H in a magnetic field of 1 and in a cavity of radius 3, odd in z: a lower bound from the local energy, built term by term

An electron moves at distance r from a charge 1 fixed at the origin, and at distance ρ from the z axis. A magnetic field of strength 1 is parallel to z. In the symmetric gauge, and with spin left out, it adds 1²/8 times the squared distance from the axis. A hard wall confines it to r ≤ 3. E is the lowest level with angular momentum 0 about the z axis that is odd in z. In atomic units
  H = −∇²/2 + V, with V = ρ²/8 − 1/r.
A large variational calculation gives E ≈ 0.62385 (computed). The task is to prove a lower bound without a basis set.

The configurations are 0 ≤ ρ ≤ r ≤ 3. The lowest state is unique and has no nodes beyond those that its symmetry forces, so it is χ times a function of r and ρ, where χ = z. As ∇²χ = 0, ∇²(χf) = χΔf, where Δf = ∇²f + 2∇χ·∇f/χ. Then
  |∇r|² = 1, |∇ρ|² = 1, ∇r·∇ρ = ρ/r, Δr = 4/r, Δρ = 1/ρ.

The local energy of φ = χ exp(−S) is
  W = Hφ/φ = V + ΔS/2 − |∇S|²/2.
For any state ψ of this form, integration by parts gives ⟨ψ|H − W|ψ⟩ = ∫|∇ψ − ψ∇φ/φ|²/2 ≥ 0, so E ≥ inf W (Barta's inequality). Here S must be finite inside the region. It may have cusps, but no kink across a surface, which would add a delta function to W. W is concave in the coefficients of S, so optimizing them is a convex problem with one constraint for each configuration, and only a few constraints are active. Adding a multiple of f to S changes W at the rate Δf/2 − ∇S·∇f. It can raise the best bound by at most its coefficient times the sum of these rates, weighted by the active constraints' Lagrange multipliers. Limits are for ε → 0⁺. Where W diverges, the constraint is that its leading coefficient is not negative, and the rates are those of that coefficient. The rates use the printed coefficients. Multipliers and optimized values are only computed. The multipliers add up to 1, apart from those where W diverges, and negligible ones are left out. “Proved” means that W ≥ the bound, with its denominators cleared, was verified rigorously for all configurations by Bernstein subdivision. Proved bounds are rounded down, and the gaps and their percentages come from the bounds and E as printed.

Start with S = αr + β ln(9 − r²), for which
  W = (2α − 1)/r + ρ²/8 − 5β/(9 − r²) − 2βr²/(9 − r²)² − (α − 2βr/(9 − r²))²/2.
With β = −1 and α = 0.6, E ≥ 0.42 is proved, which leaves a gap of 0.20 to the computed E.
At the optimum, the active constraints are:
  (1) r = 1.71, ρ = 0 (along the axis): multiplier 1
  (2) r = 3 − ε, ρ = 0 (at the wall, along the axis): ε²W → −β²/2 − β/2, multiplier 0.65
Constraint (1) lies on ρ = 0, where
  W = (2α − 1)/r − 5β/(9 − r²) − 2βr²/(9 − r²)² − (α − 2βr/(9 − r²))²/2.

Each new term comes from a scan of simple ones, with constants sized from the variational wave function. Every candidate in turn is added, with all the coefficients roughly optimized, and one is picked by how much of the gap it closes, with a penalty for a long Δf. The other candidates shown are sampled afterwards, favouring those that gain, but leaving out any that beat it or nearly tie. Pairs of the candidates shown are tried too, though some may be skipped. A pair is kept only if it looks clearly better than those tried that include the term picked and have no tiny coefficient. The search also tries dropping a term that it added earlier, or changing any constant in it. These tries are reported only when they are adopted.

Round 1. About 80 candidates are tried for a term γf, including these:
  f = r²/(3 + r²), Δf = 6(15 + r²)/(3 + r²)³.
  f = ρ³/(0.5 + r), Δf = 9ρ/(0.5 + r) − 10ρ³/(r(0.5 + r)²) + 2ρ³/(0.5 + r)³.
  f = ρ³/r², Δf = 9ρ/r² − 14ρ³/r⁴.
  f = ln(3 + ρ²), Δf = 12/(3 + ρ²)².
  f = ρ², Δf = 4.
  f = ln(1 + r²), Δf = 10/(1 + r²) − 4r²/(1 + r²)².
With all the coefficients optimized again:
  f | rates at (1), (2) | weighted sum | best γ | bound
  r²/(3 + r²) | −0.081, 0 | −0.081 | −0.60 | 0.465
  ρ³/(0.5 + r) | 0, 0 | 0 | no gain (meaning under about 1% of what is left to gain)
  ρ³/r² | 0, 0 | 0 | no gain
  ln(3 + ρ²) | 0.67, 0 | 0.67 | 0.26 | 0.547
  ρ² | 2, 0 | 2 | 0.083 | 0.565
  ln(1 + r²) | −0.12, 0 | −0.12 | −0.38 | 0.464
Keep ρ², so that S = αr + β ln(9 − r²) + γρ².
With γ = 0.083, β = −0.94 and α = 0.58, E ≥ 0.563 is proved, which leaves a gap of 0.061.
At the optimum, the active constraints are:
  (1) r = 1.58, ρ = 0 (along the axis): multiplier 0.75
  (2) r = 1.4, ρ = 1.4 (perpendicular to the axis): multiplier 0.19
  (3) r = 2.73, ρ = 2.73 (perpendicular to the axis): multiplier 0.06
Constraint (2) lies on r = ρ, where
  W = (2α − 1)/ρ + 2γ + ρ²/8 − 5β/(9 − ρ²) − 2βρ²/(9 − ρ²)² − (α + 2γρ − 2βρ/(9 − ρ²))²/2.

Round 2. About 80 candidates are tried for a term δf, including these:
  f = ρ²/(3 + ρ), Δf = 4/(3 + ρ) − 5ρ/(3 + ρ)² + 2ρ²/(3 + ρ)³.
  f = ρ²/(1 + ρ), Δf = 4/(1 + ρ) − 5ρ/(1 + ρ)² + 2ρ²/(1 + ρ)³.
  f = r², Δf = 10.
  f = ln(5 + r), Δf = 4/(r(5 + r)) − 1/(5 + r)².
  f = ρ⁶, Δf = 36ρ⁴.
  f = ρ³/(5 + r), Δf = 9ρ/(5 + r) − 10ρ³/(r(5 + r)²) + 2ρ³/(5 + r)³.
With all the coefficients optimized again:
  f | rates at (1), (2), (3) | weighted sum | best δ | bound
  ρ²/(3 + ρ) | 0.67, −0.34, −3.0 | 0.26 | 0.086 | 0.568
  ρ²/(1 + ρ) | 2, −0.61, −3.8 | 1.2 | 0.017 | 0.566
  r² | 1.7, 1.7, −19 | 0.46 | 0.034 | 0.577
  ln(5 + r) | 0.023, 0.026, −0.48 | −0.0066 | −2.0 | 0.576
  ρ⁶ | 0, 31, −3000 | −170 | −0.00017 | 0.582
  ρ³/(5 + r) | 0, −0.25, −10 | −0.65 | −0.040 | 0.570
Keep ρ⁶, so that S = αr + β ln(9 − r²) + γρ² + δρ⁶.
With δ = −0.0002, γ = 0.08, β = −1 and α = 0.59, E ≥ 0.581 is proved, which leaves a gap of 0.043.
At the optimum, the active constraints are:
  (1) r = 1.57, ρ = 1.4 (at 63° to the axis): multiplier 0.569
  (2) r = 1.67, ρ = 0 (along the axis): multiplier 0.43
  (3) r = 2.954, ρ = 2.6 (at 62° to the axis): multiplier 0.001

Round 3. About 80 candidates are tried for a term ηf, including these:
  f = ρ⁴/(0.5 + r), Δf = 16ρ²/(0.5 + r) − 12ρ⁴/(r(0.5 + r)²) + 2ρ⁴/(0.5 + r)³.
  f = r².
  f = rρ²/(5 + r), Δf = 4r/(5 + r) + 8ρ²/(r(5 + r)) − 10ρ²/(5 + r)² + 2rρ²/(5 + r)³.
  f = ρ⁴/(2 + r), Δf = 16ρ²/(2 + r) − 12ρ⁴/(r(2 + r)²) + 2ρ⁴/(2 + r)³.
With all the coefficients optimized again:
  f | rates at (1), (2), (3) | weighted sum | best η | bound
  ρ⁴/(0.5 + r) | −0.50, 0, −310 | −0.59 | no gain
  r² | 1.0, 1.2, −130 | 0.96 | 0.030 | 0.608
  rρ²/(5 + r) | −0.050, 0.50, −49 | 0.14 | 0.075 | 0.588
  ρ⁴/(2 + r) | 0.10, 0, −230 | −0.17 | no gain
Keep r², so that S = αr + β ln(9 − r²) + γρ² + δρ⁶ + ηr².
With η = 0.031, δ = −0.0004, γ = 0.078, β = −0.997 and α = 0.5, E ≥ 0.6077 is proved, which leaves a gap of 0.016.
At the optimum, the active constraints are:
  (1) r = 1.7, ρ = 0 (along the axis): multiplier 0.46
  (2) r = 1.75, ρ = 1.35 (at 50° to the axis): multiplier 0.47
  (3) r = 1.4, ρ = 1.4 (perpendicular to the axis): multiplier 0.04
  (4) r = 2.78, ρ = 2.04 (at 47° to the axis): multiplier 0.03
  (5) r = ε, ρ = 0 (at the origin, along the axis): εW → 2α − 1, multiplier 0.1

Round 4. About 70 candidates are tried for a term ζf, including these:
  f = ln(5 + r² − ρ²), Δf = 6/(5 + r² − ρ²) − 4r²/(5 + r² − ρ²)² + 4ρ²/(5 + r² − ρ²)².
  f = ρ²/(0.5 + r)², Δf = 4/(0.5 + r)² − 16ρ²/(r(0.5 + r)³) + 6ρ²/(0.5 + r)⁴.
  f = ln(1 + r²).
  f = ρ²/(1 + ρ²), Δf = −4(ρ² − 1)/(1 + ρ²)³.
  f = ρ²/(5 + r), Δf = 4/(5 + r) − 8ρ²/(r(5 + r)²) + 2ρ²/(5 + r)³.
  f = ρ²/(5 + r)², Δf = 4/(5 + r)² − 16ρ²/(r(5 + r)³) + 6ρ²/(5 + r)⁴.
With all the coefficients optimized again:
  f | rates at (1), (2), (3), (4), (5) | weighted sum | best ζ | bound
  ln(5 + r² − ρ²) | −0.21, 0.15, 0.6, −1.3, 0 | −0.041 | −0.0081 | 0.6083
  ρ²/(0.5 + r)² | 0.413, −0.290, −0.870, −0.307, 0 | 0.0097 | no gain
  ln(1 + r²) | −0.11, −0.30, 0.12, −2.9, 0 | −0.27 | −0.018 | 0.6112
  ρ²/(1 + ρ²) | 2, −0.45, −0.45, −0.65, 0 | 0.67 | 0.0012 | 0.6086
  ρ²/(5 + r) | 0.299, −0.184, −0.280, −1.53, 0 | −0.0060 | no gain
  ρ²/(5 + r)² | 0.0446, −0.0311, −0.0539, −0.162, 0 | −0.0011 | no gain
Keep ln(1 + r²), so that S = αr + β ln(9 − r²) + γρ² + δρ⁶ + ηr² + ζ ln(1 + r²).
With ζ = −0.02, η = 0.035, δ = −0.0005, γ = 0.076, β = −0.998 and α = 0.503, E ≥ 0.6106 is proved, which leaves a gap of 0.013.

In all, S = 0.503r − 0.998 ln(9 − r²) + 0.076ρ² − 0.0005ρ⁶ + 0.035r² − 0.02 ln(1 + r²)
gives E ≥ 0.6106. The gap is 6.5% of the first one. Optimized, all the terms give 0.6112, and leaving out one that was added earlier would give:
  without ρ²: 0.470
  without ρ⁶: 0.581
  without r²: 0.6053